The scattering parameter of the finite-range potential r²(1 − r)³ in two dimensions, |m| = 1, bounded by its Born series

In the continuum in two dimensions, H = −∇² + g v(r) (ħ = 1, mass ½), with v(r) = r²(1 − r)³ for r < 1 and v = 0 beyond. At zero energy and |m| = 1 the radial function R approaches r − a/r. How tightly do N Born terms confine a at g = 600 and g = −365, and what changes with |m| = 2?

Bounds are rounded outwards (lower ones down, upper ones up), as is the limit on the eigenvalues x, but coefficients in formulas go to the nearest. Percentages, except shares of μ, come from the printed numbers.

Expand R/r = Σ(−g)ⁿfₙ from the free solution f₀ = 1. Later orders are bounded and solve −fₙ₊₁″ − 3fₙ₊₁′/r = v fₙ with fₙ₊₁′(1) = −2fₙ₊₁(1). Then a = m₀g − m₁g² + m₂g³ − …, with mₙ = fₙ₊₁(1).

v f₀ = r² − 3r³ + 3r⁴ − r⁵
f₁ = 1/280 − r⁴/24 + 3r⁵/35 − r⁶/16 + r⁷/63
m₀ = 1/1008 ≈ 0.0009920635
v f₁ = r²/280 − 3r³/280 + 3r⁴/280 − r⁵/280 − r⁶/24 + 59r⁷/280 − 249r⁸/560 + 2531r⁹/5040 − 77r¹⁰/240 + 37r¹¹/336 − r¹²/63
f₂ = 61/6306300 − r⁴/6720 + 3r⁵/9800 − r⁶/4480 + r⁷/17640 + r⁸/1920 − 59r⁹/27720 + 83r¹⁰/22400 − 2531r¹¹/720720 + 11r¹²/5760 − 37r¹³/65520 + r¹⁴/14112
m₁ = 47/20180160 ≈ 2.329020×10⁻⁶
m₂ ≈ 5.799253×10⁻⁹, m₃ ≈ 1.456382×10⁻¹¹, m₄ ≈ 3.662721×10⁻¹⁴, m₅ ≈ 9.213890×10⁻¹⁷, m₆ ≈ 2.317940×10⁻¹⁹

These are moments of a positive measure μ on the eigenvalues x of the Birman–Schwinger kernel K = √v (−∇²)⁻¹ √v, and a = ∫ g dμ/(1 + gx). Here Tr K = 1/280 ≈ 0.0035714 and Tr K² = 19/2882880 ≈ 6.5906×10⁻⁶, which exceeds each x², so 0 < x < 1/389. For g > −389, Jensen's inequality for dμ shows that (g/1008)/(1 + 47g/20020) is below a for repulsion and above it for attraction. For x dμ it gives a ≤ g/1008 − (47g²/20180160)/(1 + 0.00249000g). For (1 − 389x)dμ, whose mean is (m₁ − 389m₂)/(m₀ − 389m₁) ≈ 0.000849388, it gives a ≥ 0.000128549g/(1 + 0.000849388g) + 0.000863515g/(1 + g/389). With m₀m₂ − m₁² ≈ 3.2889×10⁻¹³, m₀m₃ − m₁m₂ ≈ 9.4166×10⁻¹⁶ and m₁m₃ − m₂² ≈ 2.8811×10⁻¹⁹, the two-point Gauss rule sharpens the first formula to (g/1008 + 5.11389×10⁻⁷ g²)/(1 + 0.00286313g + 8.75991×10⁻⁷ g²). Decimals are shown rounded, while these formulas, the Born sums and the bounds use unrounded ones. The tables use such rules for N moments, fixing nodes at the ends of the range as needed (Radau, Lobatto), and gaps are relative to a as found by direct integration.

At g = 600 the series diverges, its radius being below m₀/m₁ ≈ 426.0:
N | Born sum | lower | upper | gap
1 | 0.5952 | 0.234 | 0.596 | 141%
2 | −0.2432 | 0.2471 | 0.2655 | 7.2%
3 | 1.009 | 0.2548 | 0.2591 | 1.7%
4 | −0.8780 | 0.256932 | 0.25785 | 0.36%
5 | 1.970 | 0.256963 | 0.2570075 | 0.017%
6 | −2.329 | 0.25700194 | 0.2570052 | 0.0013%
Direct integration (uncertified) gives 0.25700207, so the upper bound has 92% of the slack at N = 4.

At g = −365 the sector has no bound state, since 365 < 389:
N | Born sum | lower | upper | gap
1 | −0.3621 | −5.87 | −0.36 | 134%
2 | −0.6724 | −5.40 | −2.53 | 70%
3 | −0.9544 | −5.18 | −3.76 | 35%
4 | −1.213 | −4.95 | −4.102 | 21%
5 | −1.450 | −4.27 | −4.11424 | 3.8%
6 | −1.668 | −4.1243 | −4.114907 | 0.23%
7 | −1.868 | −4.11509 | −4.11491899 | 0.0042%
Direct integration (uncertified) gives −4.11491931, so the four-term sum misses by 71% and the Gauss rule by 0.31%.

With |m| = 2, R approaches r² − a/r², R/r² = Σ(−g)ⁿfₙ, f₀ = 1 and −fₙ₊₁″ − 5fₙ₊₁′/r = v fₙ with fₙ₊₁′(1) = −4fₙ₊₁(1):
v f₀ = r² − 3r³ + 3r⁴ − r⁵
f₁ = 1/560 − r⁴/32 + r⁵/15 − r⁶/20 + r⁷/77
m₀ = 1/5280 ≈ 0.0001893939
m₁ = 73/490089600, m₂ ≈ 1.376188×10⁻¹⁰, m₃ ≈ 1.318945×10⁻¹³
Now Tr K = 1/560 ≈ 0.0017857 and Tr K² = 4061/3805401600 ≈ 1.0672×10⁻⁶, so 0 < x < 1/968. For g > −968, 0.0000681840g/(1 + 0.000348109g) + 0.000121210g/(1 + g/968) ≤ a ≤ g/5280 − (73g²/490089600)/(1 + 0.000923912g). At g = 600 that is 0.07873 ≤ a ≤ 0.07914, around the integrated 0.0789202, a gap of 0.52% instead of 1.7%. The Gauss rule (g/5280 + 6.99448×10⁻⁸ g²)/(1 + 0.00115578g + 1.82355×10⁻⁷ g²) gives a ≥ 0.0789127. Numerically, the largest x is 1/1029 instead of 1/397.5, and its share of μ 75% instead of 92%.